Consistent marginals for the spin-(1, ½) XXZ asymmetric sawtooth chain with rhombic anisotropy

Each cell n ∈ ℤ has spins aₙ and bₙ of lengths 1 and ½ (ħ = 1), and

H = Σₙ [aˣₙbˣₙ + aʸₙbʸₙ + 2 (aᶻₙbᶻₙ + bˣₙaˣₙ₊₁ + bʸₙaʸₙ₊₁) + 4 bᶻₙaᶻₙ₊₁ + 1.5 (aˣₙaˣₙ₊₁ + aʸₙaʸₙ₊₁) + 3 aᶻₙaᶻₙ₊₁ − 0.25 [(aˣₙ)² − (aʸₙ)²]].

Bound the ground-state energy per cell, e, by requiring a cluster's density matrix to look translation invariant.

Gaps and percentages come from the printed, rounded numbers, unless stated otherwise.

On the consecutive sites a₁, b₁, a₂, b₂, a₃ (written a₁…a₃), sharing each term equally among its copies gives

K = (1/2) (aˣ₁bˣ₁ + aʸ₁bʸ₁ + aˣ₂bˣ₂ + aʸ₂bʸ₂) + aᶻ₁bᶻ₁ + aᶻ₂bᶻ₂ + bˣ₁aˣ₂ + bʸ₁aʸ₂ + bˣ₂aˣ₃ + bʸ₂aʸ₃ + 2 (bᶻ₁aᶻ₂ + bᶻ₂aᶻ₃) + (3/4) (aˣ₁aˣ₂ + aʸ₁aʸ₂ + aˣ₂aˣ₃ + aʸ₂aʸ₃) + (3/2) (aᶻ₁aᶻ₂ + aᶻ₂aᶻ₃) − (1/12) [(aˣ₁)² − (aʸ₁)² + (aˣ₂)² − (aʸ₂)² + (aˣ₃)² − (aʸ₃)²],

whose translates add up to H. The sectors of K begin at −4.228 for even parity of the number of steps down from all spins up and −4.776 for odd. So e ≥ −4.776 (bounds are verified and rounded outwards). Averaged over translations, the true state has the same reduced density matrix (marginal) on a₁b₁a₂ and a₂b₂a₃, and minimizing ⟨K⟩ under that condition raises the bound to −4.628. To see what matters, each row below requires one more operator to have the same mean on all its copies in the cluster. Each was picked for its gain and simplicity, from up to 13 tried at that step.

operator | copies' means in the previous optimal density matrix | e ≥ | part of the full gain so far | lost if only this row is dropped (from unrounded values)
(aᶻₙ)²(aᶻₙ₊₁)² | 0.85, 0.73 | −4.709 | 45% | under 0.1%
(aˣₙ)²(aˣₙ₊₁)² | 0.44, 0.35 | −4.691 | 57% | 13%
aᶻₙbᶻₙ | 0.369, 0.344 | −4.683 | 63% | 10%
bᶻₙaᶻₙ₊₁ | −0.420, −0.449 | −4.665 | 75% | 4%
bˣₙaˣₙ₊₁ | −0.204, −0.229 | −4.658 | 80% | 7%
(aᶻₙ)² | 0.891, 0.869, 0.886 | −4.651 | 84% | 5%
aᶻₙaᶻₙ₊₁ | −0.745, −0.762 | −4.648 | 86% | 2%

The multipliers of these conditions add terms that cancel between translates. Rounded, they give the certificate

K′ = 0.5 (aˣ₁bˣ₁ + aʸ₁bʸ₁) + 0.5 (aˣ₂bˣ₂ + aʸ₂bʸ₂) + 2.3 aᶻ₁bᶻ₁ − 0.3 aᶻ₂bᶻ₂ + bˣ₁aˣ₂ + bʸ₁aʸ₂ + bˣ₂aˣ₃ + bʸ₂aʸ₃ + 3.8 bᶻ₁aᶻ₂ + 0.2 bᶻ₂aᶻ₃ + 0.75 (aˣ₁aˣ₂ + aʸ₁aʸ₂) + 0.75 (aˣ₂aˣ₃ + aʸ₂aʸ₃) + 1.8 aᶻ₁aᶻ₂ + 1.2 aᶻ₂aᶻ₃ − 0.1 [(aˣ₁)² − (aʸ₁)²] − 0.05 [(aˣ₂)² − (aʸ₂)²] − 0.1 [(aˣ₃)² − (aʸ₃)²] + 0.1 (aᶻ₁)²(aᶻ₂)² − 0.1 (aᶻ₂)²(aᶻ₃)² + 0.3 (aˣ₁)²(aˣ₂)² − 0.3 (aˣ₂)²(aˣ₃)² + 0.8 bˣ₁aˣ₂ − 0.8 bˣ₂aˣ₃ + 0.4 (aᶻ₁)² − 0.6 (aᶻ₂)² + 0.2 (aᶻ₃)².

The sectors of K′ begin at −4.634 for even parity and −4.6542 for odd. So e ≥ −4.655. The last row's −4.648 uses the multipliers before rounding, and the full −4.628 uses all the conditions, in separate certificates.

Matrix-product states of bond dimension χ give e ≤ −4.535 (χ = 2), −4.568 (χ = 4) and −4.570 (χ = 8 to 32). The best product state found has −4.004, so the correlation energy is about 0.566. The table's three lower bounds impose no condition, equal means for the terms of H, and equal marginals. The gap from the third to −4.570 is given relative to the correlation energy.

best cluster tried of each length | states | no condition | terms of H | marginals | gap | time
a₁b₁a₂ | 18 | −5.117 | −5.116 | −5.108 | 95% | 0.3 s
a₁…b₂ | 36 | −5.919 | −5.108 | −5.108 | 95% | 0.04 s
a₁…a₃ | 108 | −4.776 | −4.668 | −4.628 | 10% | 0.08 s
b₁…a₄ | 216 | −4.722 | −4.632 | −4.619 | 8.7% | 0.4 s
b₁…b₄ | 432 | −5.318 | −4.629 | −4.601 | 5.5% | 3 s

Hence −4.601 ≤ e ≤ −4.570. The lower bound comes from the marginals on b₁…b₄, by a separate certificate that is not printed. On b₁…b₄, operators outside H close 47% of the gap left at −4.629.

uncertified mean (a selection) | optimum on 5 spins | on 7 | trial state
aˣₙbˣₙ + aʸₙbʸₙ | 0.077 | 0.063 | 0.045
aᶻₙbᶻₙ | 0.348 | 0.358 | 0.380
bˣₙaˣₙ₊₁ + bʸₙaʸₙ₊₁ | −0.426 | −0.403 | −0.364
bᶻₙaᶻₙ₊₁ | −0.433 | −0.439 | −0.448
aˣₙaˣₙ₊₁ + aʸₙaʸₙ₊₁ | −0.361 | −0.331 | −0.282
aᶻₙaᶻₙ₊₁ | −0.756 | −0.771 | −0.808
(aˣₙ)² − (aʸₙ)² | 0.038 | 0.035 | 0.034
(aᶻₙ)²(aᶻₙ₊₁)² | 0.774 | 0.792 | 0.822

The optimum has entropy 1.41 bits on a₁…a₃ but 1.64 on a₁b₁a₂, a drop that no translation-invariant state can have. On b₁…b₄ the drop is 0.22 bits.

With coefficient g on O = (aˣₙ)² − (aʸₙ)², equal marginals within b₁…a₄ and freshly optimized trial states with χ ≤ 16 give:

g | e ≥ | e ≤ | product state | gap | ⟨O⟩ at the optimum | in the trial state
−0.125 | −4.616 | −4.567 | −4.001 | 8.7% | 0.017 | 0.017
−0.25 | −4.619 | −4.570 | −4.004 | 8.7% | 0.034 | 0.034
−0.375 | −4.624 | −4.576 | −4.010 | 8.5% | 0.051 | 0.052
−0.5 | −4.632 | −4.583 | −4.018 | 8.7% | 0.068 | 0.069
−0.75 | −4.653 | −4.605 | −4.040 | 8.5% | 0.102 | 0.103